Density-matrix bounds for NaSH as the Na–S bond stretches, (6e, 7o)

The model geometry is Cs, with these bond lengths in Å: Na–S 2.47; S–H 1.35. Angle: H–S–Na 93°. From there Na–S is set to r = 2.1, 2.47, 3, 3.6, 4.2 and 4.9 Å, the pieces moving rigidly. At each point H is the Coulomb Hamiltonian of 6 electrons in the 7 natural orbitals of a ¹A′ CASSCF/cc-pVDZ solution, with 11 inner orbitals (9 a′, 2 a″) kept full. This finite model is defined by its integrals in double precision, and its lower bounds say nothing about the continuum.

Orbitals at 2.47 Å (Cs labels; main atomic weights; outer means beyond the valence shells):
1 (a″): S 3pπ
2 (a′): σ(Na–S, S–H); S 3p 72%, H 1s 21%
3 (a′): on S; S 3p 73%, S 3s 18%
4 (a′): σ*(S–H); H 1s 37%, S 3p 34%, non-valence 20%
5 (a″), 6 (a′), 7 (a′): outer S d

E(r) is H's lowest singlet eigenvalue, in millihartree (mEh) from −560.002 hartree. The correlation energy will mean its depth below the restricted Hartree–Fock solution of H that is reached from Φ, the closed-shell determinant of these orbitals with most weight in that state. How do the lower bounds hold up along this path, and do MP2 or coupled cluster fall below them?

Energy bounds are rounded outwards (lower ones down, upper ones up), and MP2, CCSD and CCSD(T) energies towards E. The bounds' gaps, and the percentages that follow, come from the printed numbers.

⟨H⟩ is linear in the one- and two-electron density matrices (the moments), so its minimum under conditions that every state obeys is a lower bound, here certified in interval arithmetic. The minimizing moments are called the optimum. With annihilators a, occupations n = a†a and their total N, ⟨B†B⟩ ≥ 0 for any linear combination B of monomials aa (D), a†a† (Q) or a†a (G). For aaa (T1) or a†aa (T2), the three-electron terms cancel in ⟨B†B + BB†⟩ ≥ 0. The moments are spin-invariant, and obey the sum rules ⟨X(N − 6)⟩ = ⟨XS_z⟩ = 0 for X = 1 or a†a.

Full CI gives the trial state Ψ (¹A′), which is numerically exact, so the gaps below are the lower bounds' own slack.
r | natural occupations | weight of Φ | correlation energy | E ≤
2.1 Å | 1.98 1.97 1.97 0.03 0.02 0.02 0.01 | 0.96 | 63.4 | −34.638
2.47 Å | 1.98 1.98 1.97 0.03 0.02 0.02 0.01 | 0.96 | 62.7 | −63.159
3 Å | 1.98 1.98 1.97 0.03 0.02 0.02 0.01 | 0.96 | 62.0 | −48.312
3.6 Å | 1.98 1.98 1.97 0.03 0.02 0.02 0.01 | 0.96 | 61.0 | −17.289
4.2 Å | 1.98 1.98 1.97 0.03 0.02 0.01 0.01 | 0.96 | 60.2 | 10.628
4.9 Å | 1.98 1.98 1.97 0.03 0.02 0.01 0.01 | 0.96 | 59.8 | 35.972

Lower bounds, with each gap as a share of the correlation energy:
r | DQ | DQG | DQG+T1 | DQG+T1+T2
2.1 Å | −273 (376%) | −45.83 (18%) | −37.37 (4.3%) | −34.799 (0.25%)
2.47 Å | −300 (378%) | −74.39 (18%) | −65.86 (4.3%) | −63.315 (0.25%)
3 Å | −282 (377%) | −59.60 (18%) | −51.01 (4.4%) | −48.461 (0.24%)
3.6 Å | −245 (373%) | −28.71 (19%) | −20.10 (4.6%) | −17.431 (0.23%)
4.2 Å | −214 (373%) | −0.91 (19%) | 7.74 (4.8%) | 10.489 (0.23%)
4.9 Å | −188 (375%) | 24.22 (20%) | 32.98 (5.0%) | 35.829 (0.24%)
mean seconds | 0.05 | 0.09 | 0.2 | 1.3

Next is the DQG optimum, uncertified. An eigenvalue is the least value of a condition's mean square over B with coefficients of norm 1 (– if above −10⁻⁵).
r | DQG gap | largest difference from Ψ's occupations | T1 eigenvalue | T2 eigenvalue | gap closed by T1
2.1 Å | 11.192 | 0.0080 | −0.0081 | −0.013 | 76%
2.47 Å | 11.231 | 0.0077 | −0.0076 | −0.013 | 76%
3 Å | 11.288 | 0.0075 | −0.0069 | −0.011 | 76%
3.6 Å | 11.421 | 0.0072 | −0.0064 | −0.011 | 75%
4.2 Å | 11.538 | 0.0071 | −0.0061 | −0.010 | 75%
4.9 Å | 11.752 | 0.0074 | −0.0059 | −0.0097 | 75%

At 2.47 Å, Ψ has the leading weights |2220000⟩ 0.962, |2022000⟩ 0.0042, |1210110⟩ 0.0037 (digits are occupations of that point's natural orbitals, in order). The DQG optimum violates T1, for example on orbitals 1 [S 3pπ], 2 [σ(Na–S, S–H)], 3 [on S], 4 [σ*(S–H)] and 5 [outer S d]. Take B₁ = a₄↑a₃↑a₂↑ and B₂ = a₅↑a₃↑a₁↑ (braces are anticommutators).
rounded mean of | Ψ | DQG
{B₁†, B₁} = n₂↑n₃↑n₄↑ + (1−n₂↑)(1−n₃↑)(1−n₄↑) = 1 − n₂↑ − n₃↑ − n₄↑ + n₂↑n₃↑ + n₂↑n₄↑ + n₃↑n₄↑ | 0.0018 | 0.0012
{B₂†, B₂} = n₁↑n₃↑n₅↑ + (1−n₁↑)(1−n₃↑)(1−n₅↑) | 0.0006 | 0.0006
{B₁†, B₂} = [n₃↑ + (1−n₃↑)]a†₂↑a†₄↑a₅↑a₁↑ = a†₂↑a†₄↑a₅↑a₁↑ | 0.0009 | 0.0024
In the last column the cross term's size exceeds the Cauchy–Schwarz limit √(0.0012×0.0006) = 0.0008. For B = B₁ − B₂, ⟨B†B + BB†⟩ = 0.0012 + 0.0006 − 2×0.0024 = −0.0030, against 0.0006 in Ψ. Alone, this 2×2 block gives E ≥ −74.16, closing 2.0% of the gap.

That optimum also violates T2, for example on orbitals 1 [S 3pπ], 2 [σ(Na–S, S–H)], 4 [σ*(S–H)] and 5 [outer S d]. Take B₁ = a†₁↓a₄↑a₂↑ and B₂ = a†₁↓a₅↑a₁↑.
rounded mean of | Ψ | DQG
{B₁†, B₁} = (1−n₁↓)n₂↑n₄↑ + n₁↓(1−n₂↑)(1−n₄↑) = n₁↓ − n₁↓n₂↑ − n₁↓n₄↑ + n₂↑n₄↑ | 0.0049 | 0.0031
{B₂†, B₂} = n₁↑(1−n₁↓)n₅↑ + (1−n₁↑)n₁↓(1−n₅↑) | 0.0021 | 0.0003
{B₁†, B₂} = [(1−n₁↓) + n₁↓]a†₂↑a†₄↑a₅↑a₁↑ = a†₂↑a†₄↑a₅↑a₁↑ | 0.0009 | 0.0024
In the last column the cross term's size exceeds the Cauchy–Schwarz limit √(0.0031×0.0003) = 0.0010. For B = B₁ − B₂, ⟨B†B + BB†⟩ = 0.0031 + 0.0003 − 2×0.0024 = −0.0014, against 0.0052 in Ψ. Alone, this 2×2 block gives E ≥ −74.31, closing 0.7% of the gap.

At 4.9 Å, where the DQG gap is largest in mEh, Ψ has the leading weights |2220000⟩ 0.963, |2022000⟩ 0.0046, |2111100⟩ 0.0042. The DQG optimum violates T1, for example on orbitals 2 [σ(Na–S, S–H)], 4 [σ*(S–H)] and 7 [outer S d]. For B = a₇↑a₄↑a₂↑, {B†, B} = n₂↑n₄↑n₇↑ + (1−n₂↑)(1−n₄↑)(1−n₇↑) = 1 − n₂↑ − n₄↑ − n₇↑ + n₂↑n₄↑ + n₂↑n₇↑ + n₄↑n₇↑ has the mean 0.0006 in Ψ, but −0.0019 in that optimum. Alone, this inequality gives E ≥ 24.62, closing 3.4% of the gap.

That optimum also violates T2, for example on orbitals 1 [S 3pπ], 3 [on S] and 6, 7 [outer S d]. Take B₁ = a†₇↓a₃↑a₁↑ and B₂ = a†₁↓a₆↑a₁↑.
rounded mean of | Ψ | DQG
{B₁†, B₁} = n₁↑n₃↑(1−n₇↓) + (1−n₁↑)(1−n₃↑)n₇↓ = n₇↓ + n₁↑n₃↑ − n₁↑n₇↓ − n₃↑n₇↓ | 0.9732 | 0.9755
{B₂†, B₂} = n₁↑(1−n₁↓)n₆↑ + (1−n₁↑)n₁↓(1−n₆↑) | 0.0013 | −0.0003
{B₁†, B₂} = [n₁↑ + (1−n₁↑)]a†₁↓a†₃↑a₇↓a₆↑ = a†₁↓a†₃↑a₇↓a₆↑ | 0.0205 | 0.0340
The last column's −0.0003 for B₂ is already impossible, and the cross term makes it worse. For B = B₁ − 17B₂, ⟨B†B + BB†⟩ = 0.9755 − 289×0.0003 − 34×0.0340 = −0.2672, against 0.6519 in Ψ. Alone, this 2×2 block gives E ≥ 24.38, closing 1.4% of the gap.

MP2, CCSD (iterated from the CISD amplitudes) and CCSD(T) are floating-point values for the same H, on the restricted Hartree–Fock solution that Φ relaxes to.
r | HOMO–LUMO gap (hartree) | MP2 | CCSD | CCSD(T)
2.1 Å | 0.74 | −23.5 | −34.40 | −34.512
2.47 Å | 0.73 | −52.2 | −62.91 | −63.031
3 Å | 0.72 | −37.7 | −48.05 | −48.181
3.6 Å | 0.71 | −6.9 | −17.02 | −17.161
4.2 Å | 0.71 | 20.7 | 10.89 | 10.755
4.9 Å | 0.69 | 45.7 | 36.24 | 36.104
All the values shown lie above the upper bounds, and so above E.

One point's lower bound and another's upper bound enclose E(4.9 Å) − E(2.47 Å), which the trial energies put at 99.131.
conditions | at least | at most | width over that
DQG | 24.22 − (−63.159) = 87.379 | 35.972 − (−74.39) = 110.362 | 23%
DQG+T1 | 32.98 − (−63.159) = 96.139 | 35.972 − (−65.86) = 101.832 | 5.7%
DQG+T1+T2 | 35.829 − (−63.159) = 98.988 | 35.972 − (−63.315) = 99.287 | 0.30%
DQG proves that 2.47 Å is the lowest of these points in this orbital space, whereas DQ cannot rule out 2.1 Å, 3 Å, 3.6 Å, 4.2 Å or 4.9 Å.